A waveguide of width 3 with one bulge

x | 0 | 2 | 3 | 6 | 7 | 11 | 17 | 23 | 25 | 26
ceiling | 3 | 4 | 1 | −1 | 0 | 0 | 1 | 1 | 0 | 1
floor | 0 | 0 | −2 | −2 | −1 | −2 | −1 | −1 | −2 | −2

Two hard walls run straight between these heights, and level beyond them. Bound the eigenvalues λₙ of −∇² below the continuum.

Bounds are rounded outwards (lower ones down, upper ones up).

The continuum's edge is π²/9 = 1.096623. A cross-section of width w costs at least V = π²/w², so the lowest level of −f″ + Vf is a lower bound. Trial states f(x) times the local transverse ground state instead see W = V + (π²(a² + ab + b²)/3 + (a − b)²/4)/w², where a and b are the floor's and ceiling's slopes. So every level of −f″ + Wf is an upper bound (Born–Huang).

x | w | a, b | Ww²
0 to 2 | 3 to 4 | 0, 1/2 | 13π²/12 + 1/16 = 10.75
2 to 3 | 4 to 3 | −2, −3 | 22π²/3 + 1/4 = 72.63
3 to 6 | 3 to 1 | 0, −2/3 | 31π²/27 + 1/9 = 11.44
6 to 7 | 1 | 1, 1 | 2π² = 19.74
7 to 11 | 1 to 2 | −1/4, 0 | 49π²/48 + 1/64 = 10.09
11 to 17 | 2 | 1/6, 1/6 | 37π²/36 = 10.14
17 to 23 | 2 | 0, 0 | π² = 9.870
23 to 25 | 2 | −1/2, −1/2 | 5π²/4 = 12.34
25 to 26 | 2 to 3 | 0, 1 | 4π²/3 + 1/4 = 13.41

At the energy edge − κ², the solution that decays on the left starts with f′/f = κ. By Sturm, a level lies lower exactly if f has a node or ends with f′/f < −κ. In unit steps, integrate with each step's least V at κ = 0.41, and with its largest W at κ = 0. The integration carries unrounded values.

to x | w there | least V | f′/f | largest W | f′/f
1 | 7/2 | 0.806 | 0.197 | 1.195 | 0.095
2 | 4 | 0.617 | −0.124 | 0.878 | −0.128
3 | 3 | 0.617 | −0.549 | 8.070 | 2.611
4 | 7/3 | 1.097 | −0.811 | 2.102 | 1.130
5 | 5/3 | 1.813 | −0.325 | 4.119 | 1.716
6 | 1 | 3.553 | 1.440 | 11.443 | 3.213
7 | 1 | 9.870 | 2.985 | 19.739 | 4.3
8 | 5/4 | 6.317 | 2.327 | 10.091 | 3.002
9 | 3/2 | 4.386 | 1.870 | 6.458 | 2.321
10 | 7/4 | 3.223 | 1.530 | 4.485 | 1.851
11 | 2 | 2.467 | 1.262 | 3.295 | 1.500
12 | 2 | 2.467 | 1.242 | 2.536 | 1.224
13 | 2 | 2.467 | 1.241 | 2.536 | 1.202
14 | 2 | 2.467 | 1.241 | 2.536 | 1.200
15 | 2 | 2.467 | 1.241 | 2.536 | 1.200
16 | 2 | 2.467 | 1.241 | 2.536 | 1.200
17 | 2 | 2.467 | 1.241 | 2.536 | 1.200
18 | 2 | 2.467 | 1.241 | 2.467 | 1.174
19 | 2 | 2.467 | 1.241 | 2.467 | 1.171
20 | 2 | 2.467 | 1.241 | 2.467 | 1.171
21 | 2 | 2.467 | 1.241 | 2.467 | 1.171
22 | 2 | 2.467 | 1.241 | 2.467 | 1.171
23 | 2 | 2.467 | 1.241 | 2.467 | 1.171
24 | 2 | 2.467 | 1.241 | 3.084 | 1.394
25 | 2 | 2.467 | 1.241 | 3.084 | 1.409
26 | 3 | 1.097 | 0.643 | 3.352 | 1.497

The first ends above −0.41 with no node, so no level is below 0.9285. The second fails to show binding. These and finer steps give these levels, where with V only the first is a bound:

step | levels with V | with W
1 | 0.9360 | unbound
1/4 | 1.0103 | unbound
1/32 | 1.0336 | unbound

Neumann cuts at x = 0 and 26 leave level 1 at or above 1.244, so no level lies below the edge. The stepped V also has one spurious level.